Covering a molecule with small reduced density matrices: 6 electrons in 6 orbitals of the singlet [CH]N=C=N with its C1–N2 bond stretched to 2.00 Å

The singlet C₂H₂N₂ (SMILES [CH]N=C=N, with its heavy atoms numbered from the left), with its C1–N2 bond stretched from 1.26 to 2.00 Å. Bond lengths in Å: N2–C3, C3–N4 1.22. We keep 6 electrons in 6 localized RHF/6-31G orbitals, and freeze the other 22. Filled in the mean field: 1 = σ(N2–C3), 2 = sp(C1), 3 = π(N2–C3). Empty: 4 = σ*(C1–N2), 5 = σ*(N2–C3–N4), 6 = σ*(N2–C3).

H = Σ h_pq E_pq + ½ Σ (pq|rs)(E_pq E_rs − δ_qr E_ps), where E_pq = a_p†a_q + b_p†b_q, and a and b annihilate up and down electrons. Our bounds are for this finite model, defined by these rounded integrals, with h_pq = h_qp, (pq|rs) = (qp|rs) = (rs|pq) and all others zero. Repulsion integrals under 15 were replaced by their mean field. All energies are in millihartree.
h11 = −3322, h22 = −2217, h33 = −2523, h44 = −2101, h55 = −1792, h66 = −1887, h12 = 2, h14 = −28, h16 = −199, h23 = 74, h24 = −134, h25 = −27, h34 = −124, h35 = −134, h36 = 19, h45 = −7, h46 = 86, h56 = 109
(11|11) = 804, (11|22) = 209, (11|33) = 538, (11|44) = 316, (11|55) = 547, (11|66) = 734, (22|22) = 673, (22|33) = 262, (22|44) = 507, (22|55) = 183, (22|66) = 212, (33|33) = 498, (33|44) = 366, (33|55) = 454, (33|66) = 534, (44|44) = 567, (44|55) = 268, (44|66) = 332, (55|55) = 550, (55|66) = 542, (66|66) = 732
(13|13) = 60, (14|14) = 17, (15|15) = 33, (16|16) = 160, (24|24) = 67, (34|34) = 62, (35|35) = 106, (36|36) = 34, (56|56) = 40
(11|14) = 57, (11|16) = 36, (11|24) = 30, (11|34) = 102, (11|45) = 25, (11|56) = 50, (22|14) = −35, (22|16) = 23, (22|25) = 27, (22|34) = −81, (22|35) = 36, (33|14) = 20, (33|16) = 59, (33|24) = 37, (33|34) = 77, (33|35) = 62, (33|36) = −19, (33|45) = 33, (33|56) = 18, (44|14) = −26, (44|16) = 64, (44|23) = −16, (44|24) = 32, (44|34) = −41, (44|35) = 75, (44|36) = −18, (44|45) = 25, (55|13) = 28, (55|14) = 42, (55|16) = −16, (55|24) = 24, (55|25) = −16, (55|34) = 75, (55|35) = −25, (55|56) = 37, (66|13) = −18, (66|14) = 44, (66|16) = 47, (66|24) = 32, (66|34) = 103, (66|35) = 27, (66|45) = 31, (66|56) = 28
(13|14) = 17, (13|56) = 39, (14|34) = 17, (14|56) = 16, (15|16) = 23, (15|35) = 24, (15|36) = 19, (16|34) = 27, (16|35) = 97, (16|36) = −31, (16|45) = 28, (23|24) = −23, (34|35) = 20, (34|45) = 16, (35|36) = −18, (35|45) = 27

We want to raise a lower bound on the energy E of the lowest singlet by treating small clusters of orbitals exactly. Which clusters should they be, and how much does it matter that they agree where they overlap? The variational 2-RDM (two-electron reduced density matrix) lower bound, or bootstrap, is a semidefinite program. Its unknowns are the one- and two-body moments (expectation values), and it minimizes ⟨H⟩ under conditions that the true state meets. The moments that it finds, the minimizer, need not be those of any state. They can be taken real, and averaged over spin rotations. We start with the sum rules ⟨N⟩ = 6, ⟨E_pq N⟩ = 6⟨E_pq⟩ and ⟨S²⟩ = 0, and with ⟨O†O⟩ ≥ 0 for every O that removes two electrons (the P condition), adds two (Q) or moves one (G). At each step we try several further conditions, and keep the cheapest that gains at least two thirds as much as the best.

For orbital 1, say, α1 = a1†a1, β1 = b1†b1, α1′ = 1 − α1, n1 = E11, m1 = 2 − n1, S1 is its spin, and z1, s1 and d1 project on zero, single and double occupation. A configuration lists the number of electrons in each orbital. The upper bound comes from a truncated configuration-interaction (CI) trial state, here CISD (up to two electrons moved from 222000), at −10277.586. Its main configurations, with their weights rounded down, are 222000 97.0%, 202200 0.65%, 220020 0.65%, 121011 0.51%, 220200 0.34%, 022002 0.25%. We build several such states with the help of full CI, which is affordable here, and pick one with a small error. Full CI also guides the search, by showing how much is left to gain. Numbers are computed in floating point unless they are called proved. Proved bounds are rounded outwards. Unproved energies and gains can be off by 1 in their last digit, as we round them so that they add up. Working uses the printed numbers, an expectation value given without working uses the unrounded moments, and a 0 may be a small number rounded.

Step 1. P, Q and G give −10283.320, which leaves a gap of 5.734. We show a few of the moments, rounded, in units of 10⁻⁴. We mostly pick ones that differ a lot from the trial state's, or that a test below depends on.
moment | meaning | trial state | minimizer
m2m3 | holes in sp(C1) times holes in π(N2–C3) | 3 | 225
m2n4 | holes in sp(C1) times electrons in σ*(C1–N2) | 273 | 500
m2n5 | holes in sp(C1) times electrons in σ*(N2–C3–N4) | 3 | 199
n4n5 | electrons in σ*(C1–N2) times electrons in σ*(N2–C3–N4) | 5 | 240
E43² | a pair from π(N2–C3) to σ*(C1–N2) | −1165 | −1609
E54² | a pair from σ*(C1–N2) to σ*(N2–C3–N4) | 103 | 143
E61E53 | electrons from σ(N2–C3) to σ*(N2–C3) and from π(N2–C3) to σ*(N2–C3–N4) | −1325 | −1444
Against the trial state, the minimizer changes the terms of H that move no electrons by +11.27. Among the others, it saves most on moving a pair from π(N2–C3) to σ*(C1–N2) (−2.75), then two electrons from σ(N2–C3) and π(N2–C3) to σ*(N2–C3–N4) and σ*(N2–C3) (−2.57), then a pair from sp(C1) to σ*(C1–N2) (−1.95).
With K = n4 + n5 + n6 electrons excited, ⟨K(K − 1)⟩/⟨K⟩ would be 1 for double excitations alone. It is 0.98 in the trial state and 1.74 in the minimizer, whose excitations come in larger bunches.

Erdahl's T1 condition is ⟨O†O + OO†⟩ ≥ 0 for any sum O of products of three annihilators. The three-body terms cancel. T2 is like T1, but for products of a creator followed by two annihilators. The negative eigenvalues of the whole T1 matrix, over spin orbitals, add up to −928 in those units, with most weight on products of the orbitals 234 (7%), 244 (7%), 224 (7%) and 136 (7%). Those of T2 add up to −4854, led by 3†24 (5%), 4†35 (4%), 5†24 (3%) and 3†25 (3%).

To find the numbered tests, we scan thousands of simple inequalities at the minimizer, and pick a few that it breaks, favouring short ones with a large estimated gain.

(1) This tests the amplitude for moving a pair from π(N2–C3) to σ*(C1–N2) with the T1 operators u = a2a4b4, v = a2b3a4 and w = a2a3b3, writing (u,v) for ⟨u†v + vu†⟩.
(u,u) = ⟨α2α4β4 + α2′α4′β4′⟩ = ⟨½ m2 + d4 − ½ m2n4⟩ = ½(262) + 165 − ½(500) = 46
(v,v) = ⟨α2β3α4 + α2′β3′α4′⟩ = ⟨½ n4 + ¼ m2m3 − ¼ m2n4 − ¼ m3n4 − ⅓ S2·S3 + ⅓ S2·S4 − ⅓ S3·S4⟩ = ½(347) + ¼(225) − ¼(500) − ¼(410) − ⅓(−11) + ⅓(−4) − ⅓(−4) ≈ 5.9
(w,w) = ⟨α2α3β3 + α2′α3′β3′⟩ = ⟨1 − ½ m2 − m3 + z3 + ½ m2m3⟩ = 10000 − ½(262) − 406 + 170 + ½(225) = 9745.5
(u,v) = ⟨b4†b3α2′ − b4†b3α4⟩ = ⟨−½ E43n4 + ⅓ E43m2 − ⅙ E42E23⟩ = −½(21) + ⅓(−41) − ⅙(−2) ≈ −23.8
(u,w) = ⟨a4†b4†b3a3⟩ = ⟨½ E43²⟩ = ½(−1609) = −804.5
(v,w) = ⟨−a4†a3 + a4†a3α2′ + a4†a3β3′⟩ = ⟨−½ E43 + ½ E43m3 + ⅙ E43m2 + ⅙ E42E23⟩ = −½(−145) + ½(21) + ⅙(−41) + ⅙(−2) ≈ 76
For O = 13u + 8v + w, (O,O) = 169(46) + 64(5.9) + 9745.5 + 208(−23.8) + 26(−804.5) + 16(76) ≈ −6754, which is impossible. The trial state gives 1416.

(2) This tests the amplitude for moving a pair from σ*(C1–N2) to σ*(N2–C3–N4) with the T2 operators u = b5†a2a4, v = b4†a2a5 and w = b2†a4a5.
(u,u) = ⟨α2α4β5′ + α2′α4′β5⟩ = ⟨½ n4 − ¼ m2n4 + ¼ m2n5 − ¼ n4n5 + ⅓ S2·S4 + ⅓ S2·S5 + ⅓ S4·S5⟩ = ½(347) − ¼(500) + ¼(199) − ¼(240) + ⅓(−4) + ⅓(−47) + ⅓(−4) ≈ 19.9
(v,v) = ⟨α2β4′α5 + α2′β4α5′⟩ = ⟨½ n5 + ¼ m2n4 − ¼ m2n5 − ¼ n4n5 + ⅓ S2·S4 + ⅓ S2·S5 + ⅓ S4·S5⟩ = ½(292) + ¼(500) − ¼(199) − ¼(240) + ⅓(−4) + ⅓(−47) + ⅓(−4) ≈ 143
(w,w) = ⟨β2′α4α5 + β2α4′α5′⟩ = ⟨1 − ½ m2 − ½ n4 − ½ n5 + ¼ m2n4 + ¼ m2n5 + ¼ n4n5 + ⅓ S2·S4 + ⅓ S2·S5 + ⅓ S4·S5⟩ = 10000 − ½(262) − ½(347) − ½(292) + ¼(500) + ¼(199) + ¼(240) + ⅓(−4) + ⅓(−47) + ⅓(−4) ≈ 9766
(u,v) = ⟨−a5†b5†b4a4⟩ = ⟨−½ E54²⟩ = −½(143) = −71.5
(u,w) = ⟨a5†b5†b2a2⟩ = ⟨½ E52²⟩ = ½(78) = 39
(v,w) = ⟨−a4†b4†b2a2⟩ = ⟨−½ E42²⟩ = −½(−1890) = 945
For O = 14u + 11v − w, (O,O) = 196(19.9) + 121(143) + 9766 + 308(−71.5) − 28(39) − 22(945) ≈ −12935, which is impossible. The trial state gives 5141.

We can ask that a few orbitals have a positive reduced density matrix, with only the electron numbers and spins that the other orbitals can complete. Its higher moments are new unknowns, shared with any other condition on those orbitals.
A condition's cost is its number of Lagrange multipliers: one for an equation or inequality, and r(r + 1)/2 for each spin block with r rows, which makes 2034 for P, Q and G. Its least eigenvalue is that of its matrix at the current minimizer, in the moments' units, with a row for each distinct product of operators. Its gain is the rise in the bound when we add it and solve again. A density matrix has a row for each allowed state. Higher moments are chosen to make the least eigenvalue as large as possible, even where kept conditions share them.
We rank the small sets of orbitals by an estimate of their gain, and try the leading ones and a few others. Once we have kept two sets of four orbitals, we rank only sets of three, and try a set of four only if a test points to it or it was a runner-up in the last step.
condition | cost | least eigenvalue | gain
density matrix of {2,3,4} | 105 | −3.6 | 1.491
density matrix of {2,4,5} | 105 | −6.2 | 0.959
density matrix of {3,4,5} | 105 | −3.4 | 0.524
density matrix of {1,2,3,4} | 860 | −1.9 | 2.590
density matrix of {2,3,4,5} | 860 | −2.1 | 2.316
We keep the density matrix of {1,2,3,4}, and the gap falls to 3.144.

T2′ extends T2 by letting each of its two squares add its own single annihilators, on any of the same orbitals, to O. Braces limit O to some orbitals. Doublet or quartet limits O to that spin. An independent density matrix keeps its higher moments to itself, which matters only if it has two or more orbitals in common with another. Three-positivity is ⟨O†O⟩ ≥ 0 for every O with terms of degree one and three, with the three-body moments as new unknowns.
How much of that density matrix was needed? Each of these follows from it, and is tried in its place.
condition | cost | least eigenvalue | gain | part of its gain
T1 on {1,2,3,4} | 220 | −39 | 1.697 | 66%
quartet T2 on {1,2,3,4} | 300 | −37 | 0.955 | 37%
density matrices of {1,2,3}, {1,2,4}, {1,3,4} and {2,3,4} | 420 | −3.6 | 1.823 | 70%
independent density matrices of {1,2,3}, {1,2,4}, {1,3,4} and {2,3,4} | 420 | – | 1.700 | 66%
T2′ on {1,2,3,4} | 2928 | −64 | 2.131 | 82%
T1 on {1,2,3,4} plus T2′ on {1,2,3,4} | 3148 | – | 2.280 | 88%
three-positivity on {1,2,3,4} | 5732 | −50 | 2.472 | 95%

Step 2.
moment | meaning | trial state | minimizer
m2 | holes in sp(C1) | 139 | 198
n4 | electrons in σ*(C1–N2) | 222 | 278
m2n4 | holes in sp(C1) times electrons in σ*(C1–N2) | 273 | 371
m2n5 | holes in sp(C1) times electrons in σ*(N2–C3–N4) | 3 | 63
E61E53 | electrons from σ(N2–C3) to σ*(N2–C3) and from π(N2–C3) to σ*(N2–C3–N4) | −1325 | −1397
⟨K(K − 1)⟩/⟨K⟩ is 1.25, against 0.98 in the trial state.

(3) An odd number of electrons in sp(C1), σ*(C1–N2) and σ*(N2–C3–N4) leaves a net spin. With Y = m2 − n4 − n5 + 1 and T = S2 + S4 + S5, Y + 2Tz is odd, so its square is at least 1, and averaging over rotations gives 3Y² + 4T² ≥ 3.
⟨Y²⟩ = ⟨1 + 3 m2 − n4 − n5 + 2 z2 + 2 d4 + 2 d5 − 2 m2n4 − 2 m2n5 + 2 n4n5⟩ = 10000 + 3(198) − 278 − 260 + 2(88) + 2(130) + 2(86) − 2(371) − 2(63) + 2(48) = 9892
⟨T²⟩ = ⟨¾ s2 + ¾ s4 + ¾ s5 + 2 S2·S4 + 2 S2·S5 + 2 S4·S5⟩ = ¾(23) + ¾(18) + ¾(87) + 2(−1) + 2(−11) + 2(−10) = 52
⟨3Y² + 4T² − 3⟩ = 3(9892) + 4(52) − 30000 = −116, which is impossible. The trial state gives 3.2.

(4) This tests the amplitude for moving an electron from σ*(N2–C3–N4) to σ*(N2–C3) with the T1 operators u = a2a4a5, v = a2a4a6 and w = a2a5a6.
(u,u) = ⟨α2α4α5 + α2′α4′α5′⟩ = ⟨½ m2 − ¼ m2n4 − ¼ m2n5 + ¼ n4n5 + ⅓ S2·S4 + ⅓ S2·S5 + ⅓ S4·S5⟩ = −4, which is already impossible
(v,v) = ⟨α2α4α6 + α2′α4′α6′⟩ = ⟨½ m2 − ¼ m2n4 − ¼ m2n6 + ¼ n4n6 + ⅓ S2·S4 + ⅓ S2·S6 + ⅓ S4·S6⟩ = 9
(w,w) = ⟨α2α5α6 + α2′α5′α6′⟩ = ⟨½ m2 − ¼ m2n5 − ¼ m2n6 + ¼ n5n6 + ⅓ S2·S5 + ⅓ S2·S6 + ⅓ S5·S6⟩ = 94
(u,v) = ⟨−a6†a5α2′ + a6†a5α4⟩ = ⟨−⅙ E65m2 + ⅙ E65n4 − ⅙ E62E25 − ⅙ E45E64⟩ = 4
(u,w) = ⟨a6†a4α2′ − a6†a4α5⟩ = ⟨⅙ E64m2 − ⅙ E64n5 + ⅙ E62E24 + ⅙ E54E65⟩ = −7
(v,w) = ⟨−a5†a4α2′ + a5†a4α6⟩ = ⟨−⅙ E54m2 + ⅙ E54n6 − ⅙ E52E24 − ⅙ E64E56⟩ = 17
For O = 6u − 2v + w, (O,O) = 36(−4) + 4(9) + 94 − 24(4) + 12(−7) − 4(17) = −262, which is impossible. The trial state gives 27.1.

condition | cost | least eigenvalue | gain if independent | gain
density matrix of {1,2,6} | 105 | −0.31 | 0.034 | 0.034
density matrix of {1,3,6} | 105 | −0.63 | 0.414 | 0.477
density matrix of {1,5,6} | 105 | −0.78 | – | 0.416
density matrix of {2,4,5} | 105 | −0.55 | 0.209 | 0.244
density matrix of {3,4,5} | 105 | −0.32 | 0.011 | 0.029
density matrix of {1,3,4,6} | 860 | −0.36 | 0.883 | 1.002
density matrix of {1,3,5,6} | 860 | −0.49 | 0.942 | 0.992
density matrix of {2,3,4,5} | 860 | −0.36 | 0.495 | 0.572
density matrix of {2,4,5,6} | 860 | −0.35 | 0.441 | 0.467
We keep the density matrix of {1,3,4,6}, and the gap falls to 2.142.

Step 3.
moment | meaning | trial state | minimizer
m2 | holes in sp(C1) | 139 | 184
n4 | electrons in σ*(C1–N2) | 222 | 266
m2n4 | holes in sp(C1) times electrons in σ*(C1–N2) | 273 | 351
m2n5 | holes in sp(C1) times electrons in σ*(N2–C3–N4) | 3 | 33
E53² | a pair from π(N2–C3) to σ*(N2–C3–N4) | −1596 | −1747
⟨K(K − 1)⟩/⟨K⟩ is 1.13, against 0.98 in the trial state.

The negative eigenvalues of T1 add up to −181, led by 135 (12%), 245 (11%), 136 (9%) and 234 (9%). Those of T2 add up to −713, led by 5†35 (4%), 3†24 (4%), 6†35 (4%) and 5†15 (3%).

(5) This tests the amplitude for moving an electron from σ*(N2–C3–N4) to σ*(N2–C3) with the T1 operators u = a2a4a5, v = a2a4a6 and w = a2a5a6.
(u,u) = ⟨α2α4α5 + α2′α4′α5′⟩ = ⟨½ m2 − ¼ m2n4 − ¼ m2n5 + ¼ n4n5 + ⅓ S2·S4 + ⅓ S2·S5 + ⅓ S4·S5⟩ = 0
(v,v) = ⟨α2α4α6 + α2′α4′α6′⟩ = ⟨½ m2 − ¼ m2n4 − ¼ m2n6 + ¼ n4n6 + ⅓ S2·S4 + ⅓ S2·S6 + ⅓ S4·S6⟩ = 3
(w,w) = ⟨α2α5α6 + α2′α5′α6′⟩ = ⟨½ m2 − ¼ m2n5 − ¼ m2n6 + ¼ n5n6 + ⅓ S2·S5 + ⅓ S2·S6 + ⅓ S5·S6⟩ = 91
(u,v) = ⟨−a6†a5α2′ + a6†a5α4⟩ = ⟨−⅙ E65m2 + ⅙ E65n4 − ⅙ E62E25 − ⅙ E45E64⟩ = 3
(u,w) = ⟨a6†a4α2′ − a6†a4α5⟩ = ⟨⅙ E64m2 − ⅙ E64n5 + ⅙ E62E24 + ⅙ E54E65⟩ = −3
(v,w) = ⟨−a5†a4α2′ + a5†a4α6⟩ = ⟨−⅙ E54m2 + ⅙ E54n6 − ⅙ E52E24 − ⅙ E64E56⟩ = 14
For O = 6u − 5v + w, (O,O) = 36(0) + 25(3) + 91 − 60(3) + 12(−3) − 10(14) = −190, which is impossible. The trial state gives 16.3.

condition | cost | least eigenvalue | gain if independent | gain
density matrix of {1,5,6} | 105 | −0.26 | 0.075 | 0.090
density matrix of {2,4,5} | 105 | −0.45 | 0.054 | 0.065
density matrix of {2,5,6} | 105 | 0.05 | – | 0.000
density matrix of {4,5,6} | 105 | −0.14 | 0.001 | 0.002
density matrix of {1,3,5,6} | 860 | −0.28 | 0.302 | 0.329
density matrix of {2,4,5,6} | 860 | −0.21 | 0.154 | 0.177
We keep the density matrix of {1,3,5,6}, and the gap falls to 1.813.

Step 4.
moment | meaning | trial state | minimizer
m2 | holes in sp(C1) | 139 | 184
n4 | electrons in σ*(C1–N2) | 222 | 268
m2n4 | holes in sp(C1) times electrons in σ*(C1–N2) | 273 | 353
E42² | a pair from sp(C1) to σ*(C1–N2) | −1600 | −1799
E53² | a pair from π(N2–C3) to σ*(N2–C3–N4) | −1596 | −1712
Against the trial state, the minimizer changes the terms of H that move no electrons by +5.69. Among the others, it saves most on moving a pair from sp(C1) to σ*(C1–N2) (−1.33), then a pair from π(N2–C3) to σ*(N2–C3–N4) (−1.23), then two electrons from σ(N2–C3) and π(N2–C3) to σ*(N2–C3–N4) and σ*(N2–C3) (−1.08).

condition | cost | least eigenvalue | gain if independent | gain
density matrix of {1,2,5} | 105 | 0.09 | 0.000 | 0.000
density matrix of {1,2,6} | 105 | 0.13 | 0.000 | 0.000
density matrix of {2,4,5} | 105 | −0.29 | 0.036 | 0.045
density matrix of {2,4,5,6} | 860 | −0.16 | 0.126 | 0.171
We keep the density matrix of {2,4,5,6}, and the gap falls to 1.642.

In one more step we solve with 3 conditions, but find none that narrows the gap, so we stop.

These four additions cost 3440. Leaving out each addition in turn would lose 0.691, 0.210, 0.323 and 0.171. For comparison, P, Q and G would leave 2.866 with the density matrices of all triples at a cost of 2100, or 1.757 with all of T1 at a cost of 2695, or 1.142 with all of T2′ at a cost of 30201.

For the conditions that we kept, the Lagrange multipliers write H as a constant plus terms with nonnegative expectation values (a sum-of-squares certificate, too long to print). Rounding them and the trial state, checking in exact arithmetic and rounding the result outwards proves −10279.229 ≤ E ≤ −10277.586.
Evaluating the certificate in the trial state shows where the remaining gap is, rounded so as to add up: 0.131 in P, 0.132 in Q, 0.999 in G, 0.112 in the density matrix of {1,2,3,4}, 0.099 in the density matrix of {1,3,4,6}, 0.086 in the density matrix of {1,3,5,6} and 0.083 in the density matrix of {2,4,5,6}. Full CI gives −10278.667, so 1.081 of the gap is the trial state's own error.